A sum of squares for the transverse-field Ising model on an infinite zigzag ladder

Each site has a spin ½ with Pauli matrices X, Y, Z, and a string is a product of these. H is the sum of h over all shifts of the site numbers by multiples of 2. Enclose the ground-state energy per cell, e₀, for
  (a) h = −Z₁Z₂ + 3Z₁Z₃ − Z₂Z₃ + 2Z₂Z₄ − X₁ − 2X₂
  (b) h = Z₁Z₂ − Z₁Z₃ + 3Z₂Z₃ − Z₂Z₄ − 2X₁ − X₂

Bounds are rounded outwards (lower ones down, upper ones up). Unless stated otherwise, percentages come from the rounded numbers as printed.

(a) Giving each term its own lowest eigenvalue, e₀ ≥ −10. The aim is to write the energy as a constant plus squares A†A, whose means cannot be negative. H is unchanged by shifts. Average the ground state over them, and write ≃ between operators that then have equal means. In A†A, two strings with real coefficients leave a cross term only if they commute, and a relative factor i reverses that. Take
  A₁ = 8 − 2Z₁Z₂ + 8Z₁Z₃ − Z₂Z₃ − 4X₁ + iY₁Z₃
    A₁†A₁ = 150 − 48Z₁Z₂ + 140Z₁Z₃ − 48Z₂Z₃ − 48X₁ + 4X₁Z₂Z₃
  A₂ = 7 + 3Z₄Z₆ − 5X₆ − 3Z₂Z₆
    A₂² = 92 + 42Z₄Z₆ − 70X₆ − 42Z₂Z₆ − 18Z₂Z₄ ≃ 92 + 24Z₂Z₄ − 70X₂ − 42Z₂Z₆
  A₃ = 2Z₂ + 6Z₄ + 3Z₆ − 4iY₄
    A₃†A₃ = 65 + 24Z₂Z₄ + 12Z₂Z₆ + 36Z₄Z₆ − 48X₄ ≃ 65 + 60Z₂Z₄ + 12Z₂Z₆ − 48X₂
Let W = 5A₁†A₁ + 2A₂² + 7A₃†A₃, and compare it with the energy term by term:
operator | coefficient in W | in 240h
Z₁Z₂ | 5·(−48) = −240 | −240
Z₁Z₃ | 5·140 = 700 | 720
Z₂Z₃ | 5·(−48) = −240 | −240
Z₂Z₄ | 2·24 + 7·60 = 468 | 480
X₁ | 5·(−48) = −240 | −240
X₂ | 2·(−70) + 7·(−48) = −476 | −480
X₁Z₂Z₃ | 5·4 = 20 | 0
Z₂Z₆ | 2·(−42) + 7·12 = 0 | 0
1 | 5·150 + 2·92 + 7·65 = 1389 | 0
So 240h ≃ W − 1389 + 20Z₁Z₃ + 12Z₂Z₄ − 4X₂ − 20X₁Z₂Z₃. As ⟨W⟩ ≥ 0 and no string's mean exceeds 1 in size, e₀ ≥ (−1389 − 20 − 12 − 4 − 20)/240 = −289/48 ≥ −6.0209.

For an upper bound, take these blocks side by side (unnormalized, with Z = 1 on ↑), repeated every four sites:
  |↑↑⟩ + 7|↓↑⟩ + |↓↓⟩ on sites 1 and 3, with ⟨X₁⟩ = ⟨X₃⟩ = 14/51, ⟨Z₁⟩ = −49/51, ⟨Z₃⟩ = 49/51, ⟨Z₁Z₃⟩ = −47/51
  2|↑↑⟩ + 7|↑↓⟩ + |↓↑⟩ + 2|↓↓⟩ on sites 2 and 4, with ⟨X₂⟩ = ⟨X₄⟩ = 16/29, ⟨Z₂⟩ = 24/29, ⟨Z₄⟩ = −24/29, ⟨Z₂Z₄⟩ = −21/29
A term's mean is the product of its parts' means in the blocks. The terms of h and of its shift by 2 give e₀ ≤ [−(−49/51)·(24/29) + 3·(−47/51) − (24/29)·(49/51) + 2·(−21/29) − 14/51 − 2·(16/29) − (49/51)·(−24/29) + 3·(49/51)·(−49/51) − (−24/29)·(−49/51) + 2·(−24/29)·(24/29) − 14/51 − 2·(16/29)]/2 ≤ −5.5540.

Hence −6.0209 ≤ e₀ ≤ −5.5540, a gap of 8.4% of the trial energy's depth below the spectrum's mean (at 0). A ring of 12 sites gives −5.661 (uncertified). Of the unrounded lower bound's slack in that ring, in shares rounded to add up, the squares in turn hold 34%, 18%, 18%, and the leftover terms 30%.

(b) Term by term, e₀ ≥ −9. Average as before. Take
  A₁ = 6 − 4Z₁Z₃ + 2Z₃Z₄ − 6X₃ + iY₂Z₃ + 3iY₃Z₄ − 2Z₁Z₄
    A₁†A₁ = 106 − 56Z₁Z₃ + 76Z₃Z₄ − 60X₃ − 40Z₁Z₄ − 12Y₂Y₃ ≃ 106 − 56Z₁Z₃ + 76Z₁Z₂ − 60X₁ − 40Z₁Z₄ − 12Y₂Y₃
  A₂ = 8 − 5Z₂Z₄ − 2X₄ + 3Z₁Z₄
    A₂² = 102 − 80Z₂Z₄ − 32X₄ + 48Z₁Z₄ − 30Z₁Z₂ ≃ 102 − 80Z₂Z₄ − 32X₂ + 48Z₁Z₄ − 30Z₁Z₂
  A₃ = 9Z₂ + 10Z₃ − 2iY₂ − 3iY₃
    A₃†A₃ = 194 + 180Z₂Z₃ − 36X₂ − 60X₃ + 12Y₂Y₃ ≃ 194 + 180Z₂Z₃ − 36X₂ − 60X₁ + 12Y₂Y₃
Let W = 4A₁†A₁ + 3A₂² + 4A₃†A₃:
operator | in W | in 240h
Z₁Z₂ | 4·76 + 3·(−30) = 214 | 240
Z₁Z₃ | 4·(−56) = −224 | −240
Z₂Z₃ | 4·180 = 720 | 720
Z₂Z₄ | 3·(−80) = −240 | −240
X₁ | 4·(−60) + 4·(−60) = −480 | −480
X₂ | 3·(−32) + 4·(−36) = −240 | −240
Z₁Z₄ | 4·(−40) + 3·48 = −16 | 0
Y₂Y₃ | 4·(−12) + 4·12 = 0 | 0
1 | 4·106 + 3·102 + 4·194 = 1506 | 0
So 240h ≃ W − 1506 + 26Z₁Z₂ − 16Z₁Z₃ + 16Z₁Z₄. Thus e₀ ≥ (−1506 − 26 − 16 − 16)/240 = −391/60 ≥ −6.5167.

For an upper bound, take these blocks side by side, repeated every two sites:
  |↑⟩ + 6|↓⟩ on site 1, with ⟨X₁⟩ = 12/37, ⟨Z₁⟩ = −35/37
  7|↑⟩ + |↓⟩ on site 2, with ⟨X₂⟩ = 7/25, ⟨Z₂⟩ = 24/25
This gives ⟨h⟩ = (−35/37)·(24/25) − (−35/37)·(−35/37) + 3·(24/25)·(−35/37) − (24/25)·(24/25) − 2·(12/37) − 7/25 ≤ −6.3774.

Hence −6.5167 ≤ e₀ ≤ −6.3774, a gap of 2.2% of the trial energy's depth below the spectrum's mean (at 0). A ring of 12 sites gives −6.416. The squares hold 42%, 27%, 11%, and the leftover terms 20%.